Bounds on the magnetization of the Kondo–Hubbard model on the stub chain at n = 5/6

Spin-½ electrons move on an infinite one-dimensional lattice with sites A, B and C in each cell. Each site i also has a localized spin ½, labelled i′. Each cell's bonds, with the far end's cell offset in brackets, are of two types:
  α (backbone): A–B, B–A(1), with t = 1
  β (stubs): A–C, with t = 2
Coordination numbers are 3 for A, 2 for B, and 1 for C.

  H = −Σ_bonds t T_ij + Σ_sites [U d_i + J_K S_i·S_i′],

with T_ij = Σ_σ (c†_iσ c_jσ + h.c.), n_i = n_i↑ + n_i↓, d_i = n_i↑ n_i↓ and S_i the spin at i. Here U = 6 and J_K = 4. There are n = 5/6 electrons per site, or 5/2 per cell. Let m be twice the total Sᶻ per site, and e(m) the lowest energy per site at that m. How large can m be in a ground state, with and without a field term −b m?

Bounds are rounded outwards (lower ones down, upper ones up), the lines' intercepts down and trial values Φ up. Percentages come from the printed numbers, and the percentage of saturation is rounded up.

Lower bounds come from Anderson's argument. In a symmetry-averaged state equivalent terms have equal means, so one cell of H − μ Σ n_i − 2bSᶻ has the same mean as any cluster operator h with the same total coefficient for each type of term. That mean is at least the lowest level of h over all particle numbers. The coefficients are optimized on the sites A0 B0 C0, and then on A0 B0 C0 A1 C1, in 3 s a point. Sites are named by position, so B1 is site B of cell 1. Upper bounds are from matrix-product states of bond dimension up to 56. The gap between the two is given relative to the energy 0.419 that the lowest trial state gains over uncorrelated sites, filled at random so as to minimize just the on-site terms. These have energy −2.500.

At m = 1/6, with sites numbered from 1 as listed, the coefficients on three sites, at μ = −0.8 and b = 0.674, round to
  h = −2 T_12 − 2 T_13 + 4 S_1·S_1′ + 4 S_2·S_2′ + 4 S_3·S_3′ + 6 d_1 + 6 d_2 + 6 d_3 + 0.8 n_1 + 0.8 n_2 + 0.8 n_3 − 1.348 Sᶻ_1 − 1.348 Sᶻ_1′ − 1.348 Sᶻ_2 − 1.348 Sᶻ_2′ − 1.348 Sᶻ_3 − 1.348 Sᶻ_3′.
With 0, 1, 2, … electrons the lowest levels are about −2.02, −5.68, −7.331, −7.332, 0.27, 9.52, 20.78. The proved minimum gives e ≥ [−7.3318 − 0.8 × 2.5 + 0.674 × 0.5]/3 ≥ −2.999.

At m = 3/2, the coefficients on three sites, at μ = 0.291 and b = 2.215, round to
  h = −2 T_12 − 2 T_13 + 4 S_1·S_1′ + 4 S_2·S_2′ + 4 S_3·S_3′ + 6 d_1 + 6 d_2 + 6 d_3 − 0.291 n_1 − 0.291 n_2 − 0.291 n_3 − 4.43 Sᶻ_1 − 4.43 Sᶻ_1′ − 4.43 Sᶻ_2 − 4.43 Sᶻ_2′ − 4.43 Sᶻ_3 − 4.43 Sᶻ_3′.
The levels are about −6.65, −10.98, −12.485, −12.486, −7.07, −0.14, 9.61. The proved minimum gives e ≥ [−12.4858 + 0.291 × 2.5 + 2.215 × 4.5]/3 ≥ −0.597.

The table's other lower bounds, including all those on 5 sites, come from separate certificates that are not shown. Unless stated otherwise, what follows uses the better lower bound in each row. Full polarization is m = 11/6. Each certificate holds at every m, as a line of slope b below e(m).
m | lower bound, 3 sites | lower bound, 5 sites | upper bound | gap | the better bound's line
0 | −2.999 | −2.957 | −2.918 | 9.3% | −2.957
1/6 | −2.999 | −2.953 | −2.919 | 8.1% | −3.198 + 1.466m
1/2 | −2.498 | −2.446 | −2.391 | 13% | −3.236 + 1.579m
5/6 | −1.993 | −1.906 | −1.848 | 14% | −3.266 + 1.632m
7/6 | −1.335 | −1.262 | −1.189 | 17% | −3.711 + 2.099m
3/2 | −0.597 | −0.521 | −0.484 | 8.8% | −4.465 + 2.629m
11/6 | 0.361 | 0.361 | 0.385 | 5.7% | –
At full polarization any large enough b will do, so no line is listed.

Without a field, no line may lie above a trial energy at the ground state's m. Here the state with m = 1/6 reaches −2.919, so m ≤ (−2.919 + 3.198)/1.466 ≤ 0.20. That is 11% of saturation at most. By convexity and spin reversal e(0) is the minimum, so full polarization costs at least 0.361 + 2.919 = 3.28 and at most 0.385 + 2.957 = 3.342 per site. To beat the state with m = 3/2, saturation needs b ≥ (0.361 + 0.484)/(1/3) ≥ 2.535.

In a field, m minimizes e − bm. A line a + sm and a trial value Φ of e − bm then require a + (s − b)m ≤ Φ.
  At b = 0.5 the state with m = 1/6 reaches −3.002, so m ≥ (−3.002 + 2.957)/(0 − 0.5) ≥ 0.09 and m ≤ (−3.002 + 3.198)/(1.466 − 0.5) ≤ 0.21.
  At b = 1.1 the state with m = 1/6 reaches −3.102, so m ≥ (−3.102 + 2.957)/(0 − 1.1) ≥ 0.13 and m ≤ (−3.102 + 3.198)/(1.466 − 1.1) ≤ 0.27.
  At b = 1.6 the state with m = 1/2 reaches −3.191, so m ≥ (−3.191 + 2.957)/(0 − 1.6) ≥ 0.14 and m ≤ (−3.191 + 3.711)/(2.099 − 1.6) ≤ 1.05.
  At b = 2.1 the state with m = 7/6 reaches −3.639, so m ≥ (−3.639 + 3.266)/(1.632 − 2.1) ≥ 0.79 and m ≤ (−3.639 + 4.465)/(2.629 − 2.1) ≤ 1.57.

Convexity also brackets the field that holds a given m between chords (lower limits under 0.01 are left out):
  m = 1/6: b ≤ (−1.848 + 2.953)/(2/3) ≤ 1.66
  m = 1/2: b ≥ (−2.446 + 2.919)/(1/3) ≥ 1.41 and b ≤ (−1.848 + 2.446)/(1/3) ≤ 1.80
  m = 5/6: b ≥ (−1.906 + 2.919)/(2/3) ≥ 1.51 and b ≤ (−0.484 + 1.906)/(2/3) ≤ 2.14
  m = 7/6: b ≥ (−1.262 + 1.848)/(1/3) ≥ 1.75 and b ≤ (−0.484 + 1.262)/(1/3) ≤ 2.34
  m = 3/2: b ≥ (−0.521 + 1.189)/(1/3) ≥ 2.00 and b ≤ (0.385 + 0.521)/(1/3) ≤ 2.72